Searching for the best lower bound from a fixed number of operators: the π electrons of dinitrogen tetroxide with its N2–N4 bond stretched to 3.55 Å

Dinitrogen tetroxide (N₂O₄, SMILES O=[N+]([O-])[N+](=O)[O-], with its heavy atoms numbered from the left), with its N2–N4 bond stretched from 1.71 to 3.55 Å. Bond lengths in Å: O1–N2, N2–O3, N4–O5, N4–O6 1.18. We keep 8 electrons in 6 delocalized RHF/6-31G orbitals, named by their main parts, and freeze the other 38. Filled in the mean field: 1 = p(O1) + p(N2) + p(O3) + p(N4) + p(O5) + p(O6), 2 = p(O1) + p(N2) + p(O3) − p(N4) − p(O5) − p(O6), 3 = p(O1) − p(O3) − p(O5) + p(O6), 4 = p(O1) − p(O3) + p(O5) − p(O6). Empty: 5 = p(O1) − p(N2) + p(O3) − p(N4) + p(O5) + p(O6), 6 = p(O1) − p(N2) + p(O3) + p(N4) − p(O5) − p(O6).

Let a_p and b_p remove an up and a down electron from orbital p, and E_pq = a_p†a_q + b_p†b_q. Then H = Σ h_pq E_pq + ½ Σ (pq|rs) (E_pq E_rs − δ_qr E_ps) is defined by these rounded integrals, with h_pq = h_qp and (pq|rs) = (qp|rs) = (rs|pq). Any others are set to zero. That can drop small repulsion integrals, apart from their mean field, which we add to h. With that and the rounding, this H is only a model of the active space. Energies are in millihartree.
h11 = −2527, h22 = −2526, h33 = −2256, h44 = −2256, h55 = −2096, h66 = −2096, h15 = 87, h26 = 88
(11|11) = 312, (11|22) = 312, (11|33) = 285, (11|44) = 285, (11|55) = 325, (11|66) = 326, (22|22) = 312, (22|33) = 285, (22|44) = 285, (22|55) = 325, (22|66) = 326, (33|33) = 311, (33|44) = 311, (33|55) = 290, (33|66) = 290, (44|44) = 311, (44|55) = 290, (44|66) = 290, (55|55) = 349, (55|66) = 350, (66|66) = 350
(12|12) = 185, (13|13) = 81, (14|14) = 77, (15|15) = 69, (16|16) = 68, (23|23) = 78, (24|24) = 81, (25|25) = 67, (26|26) = 69, (34|34) = 198, (35|35) = 71, (36|36) = 69, (45|45) = 69, (46|46) = 71, (56|56) = 220
(11|15) = −29, (11|26) = −29, (22|15) = −29, (22|26) = −29, (33|15) = 31, (33|26) = 31, (44|15) = 31, (44|26) = 31, (55|15) = −41, (55|26) = −41, (66|15) = −41, (66|26) = −41
(12|16) = −20, (12|25) = −20, (12|34) = 166, (12|56) = 197, (13|24) = 81, (13|35) = 74, (13|46) = 74, (14|23) = 77, (14|36) = 71, (14|45) = 71, (15|26) = 69, (16|25) = 68, (16|34) = 38, (16|56) = −32, (23|36) = 71, (23|45) = 71, (24|35) = 74, (24|46) = 74, (25|34) = 39, (25|56) = −32, (34|56) = 170, (35|46) = 71, (36|45) = 69

E₀ is the lowest energy of this finite-basis H for 8 electrons with total spin 0. ⟨H⟩ is linear in the moments γ_pq = ⟨E_pq⟩ and Γ(pq|rs) = ⟨E_pq E_rs⟩ − δ_qr γ_ps, the spin-free one- and two-electron reduced density matrices (RDMs). As H is real, we can take the state to be real, with γ_pq = γ_qp and Γ(pq|rs) = Γ(rs|pq) = Γ(qp|sr). Minimizing ⟨H⟩ over all values of the moments that meet a chosen set of necessary conditions is a semidefinite program, and gives a lower bound (the variational 2-RDM method, or bootstrap).

Our operators are the excitations E_pq, the triplet excitations M_pq = √6 b_p†a_q, the singlet pairs S_pq = b_q a_p + b_p a_q, the triplet pairs T_pq = √6 a_q a_p, the hole pairs S† and T†, and c_p = √2 a_p and c†. The square roots only clear fractions. Averaging a state over all directions of its spin leaves γ and Γ unchanged, so we always do so, for trial states too. Then γ and Γ determine the averages of our operators' products. Normal ordering gives
⟨M_pq†M_rs⟩ = 3δ_pr γ_qs − Γ(qp|rs) − 2Γ(qs|rp)
⟨S_pq†S_rs⟩ = Γ(pr|qs) + Γ(ps|qr)
⟨T_pq†T_rs⟩ = Γ(pr|qs) − Γ(ps|qr)
For holes, add 2δ_pq w_rs + 2δ_rs w_pq − δ_ps w_rq − δ_rq w_ps to each Γ(pq|rs), where w = δ − γ.

The N-representability conditions that we impose are:
- Sum rules, two for the number of electrons and one for the total spin: Σ γ_pp = 8, Σ_r Γ(pq|rr) = 7γ_pq and Σ_r Γ(pr|rq) = −2γ_pq.
- Box bounds: 0 ≤ γ_pp ≤ 2, 0 ≤ Γ(pp|qq) ≤ 4, and any other γ is within ±1 and Γ within ±2.
- ⟨A†A⟩ ≥ 0 for each single operator A above.
- The square O†O has ⟨O†O⟩ ≥ 0 for every real combination O of the operators in a chosen basis, so that their moment matrix ⟨A†B⟩ is positive semidefinite. It has a block for each type of operator, and the constant 1 counts as type E. Complete blocks give the P (S, T), Q (S†, T†) and G (E, M) conditions.

This H is small enough to diagonalize, so we do that first. To make a trial state, we take the main kets of the exact lowest state, and optimize and round their amplitudes. This trial state, which we don't normalize, gives an upper bound. In its kets, pq creates the singlet pair a_p†b_q† + a_q†b_p†, and pp creates a_p†b_p†.
ψ = 200|11 22 33 44⟩ − 17|11 22 33 66⟩ − 17|11 22 44 55⟩ − 16|11 22 33 55⟩ + 16|11 22 34 56⟩ − 16|11 22 44 66⟩ − 11|11 33 44 66⟩ + 11|12 33 44 56⟩ − 11|22 33 44 55⟩ − 11|22 33 44 66⟩ − 10|11 33 44 55⟩ − 7|11 26 33 44⟩ − 7|15 22 33 44⟩ + 5|11 22 55 66⟩ + 2|11 33 55 66⟩ − 2|12 34 55 66⟩ + 2|22 44 55 66⟩ + 2|33 44 55 66⟩
Its energy is U ≈ −12306.596, and its correlation energy, counted from its first ket, is 75. The orbitals hold 1.97, 1.98, 1.95, 1.95, 0.07 and 0.08 electrons. By the gap we mean U minus the lower bound, and by a gain or loss a rise or fall of the lower bound. We also solve with complete blocks beforehand, and use that bound and E₀ to judge our progress and decide when to stop.

We start with the operators that come nearest to annihilating ψ, those whose ⟨A†A⟩ in ψ is under 0.5 times its average over all states with this number and spin:
Block E: all but the constant, E11, E22, E33, E44, E51, E52, E53, E54, E61, E62, E63 and E64
Block M: all but M51, M52, M53, M54, M61, M62, M63 and M64
Block S: S15, S16, S25, S26, S35, S36, S45, S46, S55, S56, S66
Block S†: all but S55†, S56† and S66†
Block T: all but T12, T13, T14, T23, T24 and T34
Block T†: all but T56†
Block c: c5, c6
Block c†: all but c5† and c6†
The bound is then −14448.

We may add 13 operators, and want the smallest gap. We first choose them greedily. At each step we look for single operators or small groups that would rule out the current minimizer, and shortlist them, mainly by cheap estimates that use ψ. We try each candidate by solving again, and keep the one that raises the bound most per operator. Those that we show or work through are picked afterwards: the winner, and a sample that favours large gains and violations. Choices are made before rounding, and ties or very near ties are broken arbitrarily. Gains, losses and computed bounds follow from the rounded gaps, so a very small gain or loss shows as zero. Moments, matrix entries, weights and other diagnostics are each rounded from unrounded values, so they can disagree in the last digits, or show as zero when small. Numbers are computed in floating point unless they are called proved. Proved bounds are rounded outwards, and the windows between them come from the printed numbers, as do percentages. By the minimizer we mean the optimal moments, taken near their analytic centre if they aren't unique.

The dual solution is a certificate: it writes ⟨H⟩ as the bound plus nonnegative terms, such as weighted squares. A term's slack is its value in ψ, so the slacks add up to the gap and show where the bound, or ψ, falls short. In a tight certificate, an operator's square can therefore have a large weight only if the operator nearly annihilates ψ. A certificate's split into squares isn't unique, so squares that we quote in different places can come from different splits.

Step 1. The gap is 2141. We try 29 candidates.
The off-diagonal moments that lower the minimizer's energy most, relative to ψ, are Γ(35|46) = −2 (−0.15 in ψ; coefficient 142 in ⟨H⟩, counting every term with this moment), Γ(15|26) = −2 (−0.11 in ψ; coefficient 138 in ⟨H⟩) and Γ(16|25) = −2 (−0.11 in ψ; coefficient 136 in ⟨H⟩).
As a check, we then solve for each operator not yet in block E, with these gains: the constant → 2; E11 → 2; E22 → 2; E33 → 2; E44 → 2; E51 → 375; E52 → 368; E53 → 361; E54 → 351; E61 → 370; E62 → 373; E63 → 349; E64 → 358.
And for each not yet in block M: M51 → 501; M52 → 501; M53 → 475; M54 → 479; M61 → 503; M62 → 499; M63 → 477; M64 → 472.
And for each not yet in block S: S11 → 261; S12 → 516; S13 → 2; S14 → 2; S22 → 257; S23 → 0; S24 → 0; S33 → 264; S34 → 522; S44 → 264.
And for each not yet in block S†: S55† → 533; S56† → 1057; S66† → 532.
And for each not yet in block T: T12 → 2; T13 → 2; T14 → 2; T23 → 0; T24 → 0; T34 → 0.
And for each not yet in block T†: T56† → 2.
And for each not yet in block c: c1 → 2; c2 → 0; c3 → 0; c4 → 0.
The best of these is also the best of our candidates. We keep S56†. To see why S34† and S56† go together, note that S34†|11 22 34 56⟩ = −2 S56†|11 22 33 44⟩. These kets have amplitudes 16 and 200 in ψ, so they cancel in S34† + 0.16 S56†. Its square averages to 0.00013 in ψ, against 0.049 for S34† alone. The new certificate has S56† in the square of S34† + 0.99 S12† + 0.3 S56† + …, with weight 233, and its cross terms with S56† supply all of the coefficient 136 of Γ(16|25) in ⟨H⟩.

Step 2. The gap is 1084. We try 30 candidates, and show 8.
Terms with most slack, taking at most one from each block: 69(2 + Γ(15|15)) has 131; 69(2 + Γ(26|26)) has 131; 71(2 + Γ(46|46)) has 131.
(a) The minimizer has Γ(16|16) = −2 (−0.10 in ψ; coefficient 68 in ⟨H⟩) and Γ(26|26) = −2 (−0.10 in ψ; coefficient 69 in ⟨H⟩). For A = S11†, B = S22† and C = S66†,
⟨A†A⟩ = 4 − 4γ11 + 2Γ(11|11) = 0.00
⟨A†B⟩ = 2Γ(12|12) = 0.00, ⟨B†B⟩ = 4 − 4γ22 + 2Γ(22|22) = 0.00
⟨A†C⟩ = 2Γ(16|16) = −4, ⟨B†C⟩ = 2Γ(26|26) = −4, ⟨C†C⟩ = 4 − 4γ66 + 2Γ(66|66) = 3.87
So O = A + B + C has ⟨O†O⟩ = −12, against 3.0 in ψ.
Adding S66† would constrain Γ(26|26), Γ(46|46), Γ(16|16) and Γ(36|36), whose box-bound terms have slack 131 + 131 + 129 + 127 = 518. It gains 532.
(b) The minimizer has Γ(36|36) = −2 (−0.15 in ψ; coefficient 69 in ⟨H⟩), γ33 = 1.97, γ66 = 0.05, Γ(33|66) = 0.05 and Γ(36|63) = −0.02. For O = M36 − 0.6 M63,
⟨O†O⟩ = [3γ66 − 2Γ(33|66) − Γ(36|63)] + 0.36[3γ33 − 2Γ(33|66) − Γ(36|63)] + 3.6Γ(36|36) = 0.07 + 2.10 − 7.20 = −5.03, against 1.6 in ψ.
Adding M63 would constrain Γ(36|36) and Γ(35|46), whose box-bound terms have slack 127 + 7 = 134. It gains 125.
Gains from other candidates: E53 → 126; E64 → 126; S11 → 235; S33 and S44 → 499; S55† → 530; S55† and S66† → 1065.
We keep S55† and S66†. The new certificate has S55† in the square of S33† + 0.97 S11† + 0.97 S44† + 0.29 S55† + …, with weight 61, and its cross terms with S55† supply all of the coefficient 69 of Γ(45|45) in ⟨H⟩.

Step 3. The gap is 18.96. We try 26 candidates, and show 12.
Terms with most slack: 4.0(2 + Γ(35|46)) has 7.4; the square of E56 + 0.98 E65 + 0.78 E12 + 0.72 E21 + … with weight 107 has 4.8; 2.0(2 + Γ(15|26)) has 3.8.
(a) The minimizer has Γ(35|46) = −2 (−0.15 in ψ; coefficient 142 in ⟨H⟩), γ33 = 1.94, γ55 = 0.09, Γ(33|66) = 0.14, Γ(36|45) = 1.67, Γ(36|63) = −0.07, Γ(44|55) = 0.15 and Γ(45|54) = −0.07. For O = M45 − 0.4 M63,
⟨O†O⟩ = [3γ55 − 2Γ(44|55) − Γ(45|54)] + 0.16[3γ33 − 2Γ(33|66) − Γ(36|63)] + 0.8[2Γ(35|46) + Γ(36|45)] = 0.04 + 0.90 − 1.86 = −0.92, against 0.62 in ψ.
Adding M63 would constrain Γ(35|46), whose box-bound term has slack 7.4. It gains 5.76.
(b) The minimizer has Γ(16|25) = 1.79 (−0.11 in ψ; coefficient 136 in ⟨H⟩) and Γ(15|26) = −2 (−0.11 in ψ; coefficient 138 in ⟨H⟩). For A = T12† and B = T56†,
⟨A†A⟩ = 6 − 3γ11 − 3γ22 + Γ(11|22) − Γ(12|21) = 0.01
⟨A†B⟩ = Γ(15|26) − Γ(16|25) = −3.79, ⟨B†B⟩ = 6 − 3γ55 − 3γ66 + Γ(55|66) − Γ(56|65) = 5.49
So O = A + 0.5B has ⟨O†O⟩ = −2.4, against 1.4 in ψ.
Adding T56† would constrain Γ(35|46) and Γ(15|26), whose box-bound terms have slack 7.4 + 3.8 = 11.2. It gains 10.70.
(c) The minimizer has Γ(15|26) = −2 (−0.11 in ψ; coefficient 138 in ⟨H⟩), γ22 = 1.97, γ66 = 0.09, Γ(11|66) = 0.14, Γ(16|25) = 1.79, Γ(16|61) = −0.06, Γ(22|55) = 0.14 and Γ(25|52) = −0.06. For O = M16 − 0.3 M52,
⟨O†O⟩ = [3γ66 − 2Γ(11|66) − Γ(16|61)] + 0.09[3γ22 − 2Γ(22|55) − Γ(25|52)] + 0.6[2Γ(15|26) + Γ(16|25)] = 0.05 + 0.51 − 1.33 = −0.77, against 0.36 in ψ.
Adding M52 would constrain Γ(15|26), whose box-bound term has slack 3.8. It gains 3.52.
Gains from other candidates: E51 → 3.84; E52 → 3.31; E64 → 7.36; M53 → 3.17; M62 → 2.89; M64 → 3.37; T12 → 3.27; T12 and T34 → 9.96; T34 → 6.36.
We keep T56†. The new certificate has T56† in the square of T34† + 0.5 T12† + 0.1 T16† + 0.05 T56† + …, with weight 20.

In tables, O combines the new operators, and perhaps some already in the basis, so that its square has a negative average at the minimizer.

Steps 4 to 11, showing only what we keep:
step | gap | add | O | ⟨O†O⟩ | in ψ | gain
4 | 8.26 | E53 | E46 + 0.9 E35 + 0.2 E53 | −0.045 | 0.050 | 0.30
5 | 7.96 | E64 | E46 + 0.9 E35 + 0.2 E53 + 0.2 E64 | −0.067 | 0.0082 | 0.39
6 | 7.57 | E54 | E36 + E45 + 0.2 E54 | −0.033 | 0.052 | 0.62
7 | 6.95 | E63 | E36 + 0.9 E45 + 0.2 E54 + 0.2 E63 | −0.071 | 0.010 | 2.29
8 | 4.66 | E51 | E26 + 0.7 E15 + 0.2 E51 | −0.058 | 0.052 | 0.52
9 | 4.14 | E62 | E26 + 0.8 E15 − 0.3 E55 + 0.1 E51 + 0.1 E62 | −0.027 | 0.025 | 0.24
10 | 3.90 | E44 | E26 + 0.7 E15 − 0.3 E55 + 0.1 E51 + 0.1 E62 + 0.07 E44 | −0.015 | 0.0076 | 0.23
11 | 3.67 | E52, E61 | E16 + E25 + 0.1 E52 + 0.1 E61 | −0.025 | 0.0006 | 0.86

With 13 operators added, the bound is −12309.408 and the gap is 2.812.

Later choices can make earlier ones redundant, so we next try swaps. We take out each of the added operators in turn, try up to 20 likely others in its place, and list the best of them. For up to seven rounds we make the best swap, unless it gains very little. After the first round, a table may show only the best swap and a random sample of the others.

Swap 1. The gap is 2.812.
Terms with most slack: the square of E56 + 0.99 E65 + 0.77 E21 + 0.77 E12 + … with weight 100 has 1.8.
take out | gap without it | put in | gap then
E44 | 3.55 | 1 | 2.803
E51 | 3.73 | M51 | 3.69
E52 | 3.41 | M62 | 3.38
E53 | 5.98 | M51 | 5.95
E54 | 5.41 | M51 | 5.38
E61 | 3.48 | M54 | 3.43
E62 | 3.73 | M62 | 3.69
E63 | 5.37 | M62 | 5.35
E64 | 5.97 | 1 | 5.94
S55† | 37.6 | S33 | 33.9
S56† | 84.1 | S34 | 59.1
S66† | 37.4 | S33 | 33.8
T56† | 2.816 | M51 | 2.801
Without T56†, the minimizer has Γ(66|66) = 0.08 (0.04 in ψ). For A = M66, B = M26 and C = M51,
⟨A†A⟩ = 3γ66 − 3Γ(66|66) = 0.0165
⟨A†B⟩ = −3Γ(26|66) = −0.0216, ⟨B†B⟩ = 3γ66 − 2Γ(22|66) − Γ(26|62) = 0.0402
⟨A†C⟩ = −Γ(15|66) − 2Γ(16|65) = −0.003, ⟨B†C⟩ = −Γ(15|26) − 2Γ(16|25) = 0.325, ⟨C†C⟩ = 3γ11 − 2Γ(11|55) − Γ(15|51) = 5.71
So O = A + 0.9B − 0.05C has ⟨O†O⟩ = −0.0045, against 0.11 in ψ.
We swap T56† for M51.

Swap 2. The gap is 2.801.
take out | gap without it | put in | gap then
E44 | 3.54 | 1 | 2.792
E51 | 3.70 | M62 | 3.63
E52 | 3.44 | M62 | 3.33
E53 | 6.01 | T56† | 5.95
E54 | 5.39 | M62 | 5.35
E61 | 3.45 | M62 | 3.39
E62 | 3.72 | M62 | 3.63
E63 | 5.37 | M62 | 5.32
E64 | 6.01 | T56† | 5.96
M51 | 2.816 | M54 | 2.803
S55† | 36.1 | S33 | 32.8
S56† | 78.5 | S34 | 53.4
S66† | 37.6 | S33 | 34.0
These swaps would gain very little, if anything, so we stop.

A greedy search favours the blocks that it has already opened. So for each block that lacks more than 6 operators at the start, we also try filling it first, and using the others only once it stops gaining. In both stages we undo any last steps that gain little per operator. These are the operators picked, with the gap after each:
Block E first: E51 → 1766; E52 → 1399; E64 → 1046; E63 → 688; E53 → 541; E54 → 395; E62 → 250.7; E61 → 103.0; E44 → 90.9; E22 and E33 → 86.5; the constant → 85.1; S56† → 79.4.
Block M first: M61 → 1638; M54 → 1163; M53 → 884; M62 → 616; M63 → 472; M64 → 323; M51 → 183.7; M52 → 40.5; S56† → 36.0; S55† → 17.41; S66† → 6.03; E53 → 5.44; E64 → 4.98.
Block S first: S34 → 1619; S12 → 1101; S33 and S44 → 571; S11 → 311; S22 → 52.1; S56† → 34.0; S55† and S66† → 13.63; T56† → 4.02; E53 → 2.975; E62 → 2.522; E64 → 2.171.
We also try a beam search, with a tighter shortlist. It extends each basis by only its most promising candidates, and keeps the best four such bases of each size, counting those with equal gaps as one. It picks these, with the gap after each: S56† → 1084; S55† and S66† → 18.96; E53 → 11.55; E62 → 7.72; E64 → 7.35; E54 and E63 → 4.17; the constant → 3.95; E61 → 3.83; E51 → 3.44; E52 → 2.805; M51 → 2.792.

We can also work downwards, by completing blocks and then repeatedly dropping the new operators that the certificate needs least, until few enough are left:
blocks completed | new operators | gap with them all | left after pruning | gap
all | 47 | 1.030 | E53, M52, M61, M62, S11, S12, S22, S33, S34, S44, S55†, S56†, S66† | 2.924

The best choice that we kept is E53, E62, E64, S11, S12, S22, S33, S34, S44, S55†, S56†, S66† and T56†, with a gap of 2.171 against the greedy 2.812. It has 7 operators in common with the greedy choice.

Completing every block, which gives all of P, Q and G, would leave a gap of 1.030. Adding the T1 and T2 conditions as well, ⟨O†O + OO†⟩ ≥ 0 for every cubic O, would leave 0.669.

The sum-of-squares certificate for the conditions that we chose, rounded to rational numbers and verified in exact arithmetic, proves E₀ ≥ −12308.767. These are some of its main squares:
weight | operator | slack
233 | S12† + 0.69 S34† + 0.24 S56† − 0.17 S25† + … | 0.09
114 | S56 + 0.16 S34 + 0.11 S12 + … | 0.27
58 | E34 + 0.99 E43 + 0.98 E56 + 0.97 E65 + … | 0.28
54 | S11† + 0.95 S22† + 0.9 S33† + 0.9 S44† + … | 0.16
46 | M66 + 0.99 M55 + 0.37 M26 + 0.35 M15 + … | 0.05
29 | S66 + 0.97 S55 + 0.16 S44 + 0.16 S33 + … | 0.41
Note that S12†|12 33 44 56⟩ = −2 S56†|11 22 33 44⟩. These kets have amplitudes 11 and 200 in ψ, so they cancel in S12† + 0.11 S56†. Its square averages to 0.00007 in ψ, against 0.023 for S12† alone.
Note that S56|11 22 34 56⟩ = −2 S34|11 22 33 44⟩. These kets have amplitudes 16 and 200 in ψ, so they cancel in S56 + 0.16 S34. Its square averages to 0.024 in ψ, against 0.072 for S56 alone.
Since S11† puts an electron into the nearly full orbital 1, it nearly annihilates ψ, and its square averages to only 0.023 there.

With the trial state, we have proved −12308.767 ≤ E₀ ≤ −12306.596, a window of 2.171, or 2.9% of ψ's correlation energy. Our earlier diagonalization gave E₀ ≈ −12307.265, so the lower bound is off by 1.502 and the upper by 0.669.